Seven quantum particles joined as a network of 12 bonds: bounds from springs

Seven distinguishable particles of mass 1 move in the three-dimensional continuum at zero total momentum. They are bonded along 12, 13, 14, 23, 24, 25, 26, 34, 35, 36, 46, 57, and H = Σpᵢ²/2mᵢ + Σ_bonds v(r), with ħ = 1. Bound the ground-state energy E for v = −1/√r and v = r^(3/2).

Bounds are rounded outwards (lower ones down, upper ones up), and the constants in their formulas in the safe direction. Percentages come from the printed numbers.

If the kinetic energy is at least Σap², with each p conjugate to its bond, then E is at least the sum of the lowest levels e(a) of ap² + v. The naive split divides each particle's 1/2m equally among its bonds. Any springs kr²/2 on the bonds give a split that wastes nothing: if their ground state has ⟨r²⟩ = (3/2)D on a bond, then a = kD²/2 and p = Σₗ⟨rₗ·r⟩pₗ/⟨r²⟩ (optimized Hall–Post). In the tables D, a and e are rounded down in turn, and sums count each bond of a row. For k = 1 the normal modes' z = ω² solve (z − 3)(z − 5)(z − 6)(z³ − 10z² + 26z − 14) = 0, and are 0.727, 3, 3.14, 5, 6, 6.13, so Σω = ΣD ≈ 11.52.
bonds | naive a | D | a
12, 13, 26, 36 | 1/6 + 1/10 = 4/15 | 0.931625 | 0.433962
14, 46 | 1/6 + 1/8 = 7/24 | 0.959495 | 0.460315
23 | 1/10 + 1/10 = 1/5 | 0.816496 | 0.333332
24, 34 | 1/10 + 1/8 = 9/40 | 0.866557 | 0.375460
25, 35 | 1/10 + 1/6 = 4/15 | 1.000390 | 0.500390
57 | 1/6 + 1/2 = 2/3 | 1.322865 | 0.874985

For v = −1/√r, scaling gives e(a) ≥ −0.438042/a^(1/3). The best springs obey k ∝ 1/D^(5/4), solved by iteration (0.07 s) and rounded.
bond | naive e | e at k = 1 | tuned k | D | a | e
12 (×4) | −0.6806 | −0.5786 | 0.82 | 1.0232 | 0.4292 | −0.5808
14 (×2) | −0.6606 | −0.5674 | 0.79 | 1.0568 | 0.4411 | −0.5755
23 | −0.7491 | −0.6318 | 1 | 0.8737 | 0.3816 | −0.6040
24 (×2) | −0.7203 | −0.6072 | 0.93 | 0.9271 | 0.3996 | −0.5948
25 (×2) | −0.6806 | −0.5518 | 0.67 | 1.2068 | 0.4878 | −0.5565
57 | −0.5015 | −0.4580 | 0.28 | 2.4185 | 0.8188 | −0.4683
Summing over bonds gives E ≥ −8.0960 (naive), −6.8570 (k = 1) and −6.8491 (tuned k). Parabolas α + 0.0638 kr²/2 that touch v lie above it, so envelope theory gives Σα + (3/2)Σω ≤ −9.3945 + 14.8781 × √0.0638, and E ≤ −5.6364. A Gaussian with variances sD has ⟨H⟩ ≤ 3.7196/s − 10.090/s^(1/4), so E ≤ −6.6486 at s = 1.68. Write it as exp(−ρ²/4s). Any function of this hyperradius ρ sees at most −0.82658∇² − 20.415/√ρ in 18 dimensions, the operator that reproduces those terms, so E ≤ −6.6849.
Thus −6.8491 ≤ E ≤ −6.6849. Relative to the best upper bound, the three splits fall short by 21%, 2.6% and 2.5%, and the envelope misses by 16%. Tuning the springs closes 5% of the gap left at k = 1.

For v = r^(3/2), scaling gives e(a) ≥ 2.70809 a^(3/7). The best springs obey k ∝ 1/D^(1/4), solved by iteration (0.06 s) and rounded.
bond | naive e | e at k = 1 | tuned k | D | a | e
12 (×4) | 1.536 | 1.893586 | 0.97 | 0.945704 | 0.433762 | 1.893212
14 (×2) | 1.597 | 1.942039 | 0.96 | 0.975900 | 0.457142 | 1.936291
23 | 1.358 | 1.691148 | 1 | 0.825488 | 0.340715 | 1.707101
24 (×2) | 1.428 | 1.779644 | 0.98 | 0.878003 | 0.377735 | 1.784257
25 (×2) | 1.536 | 2.012775 | 0.95 | 1.024887 | 0.498936 | 2.010266
57 | 2.276 | 2.557444 | 0.87 | 1.413899 | 0.869613 | 2.550703
Summing over bonds gives E ≥ 18.900 (naive), 23.291852 (k = 1) and 23.292280 (tuned k). Parabolas α + 1.49 kr²/2 that touch v lie above it, so envelope theory gives Σα + (3/2)Σω ≤ 3.474 + 16.901 × √1.49, and E ≤ 24.105. A Gaussian with variances sD has ⟨H⟩ ≤ 4.22506/s + 25.4006 s^(3/4), so E ≤ 23.312 at s = 0.423. Functions of its hyperradius see at most −0.938903∇² + 2.93678 ρ^(3/2) in 18 dimensions, so E ≤ 23.307.
Thus 23.292280 ≤ E ≤ 23.307. Relative to the best upper bound, the three splits fall short by 19%, 0.065% and 0.063%, and the envelope misses by 3.4%. Tuning the springs closes 3% of the gap left at k = 1.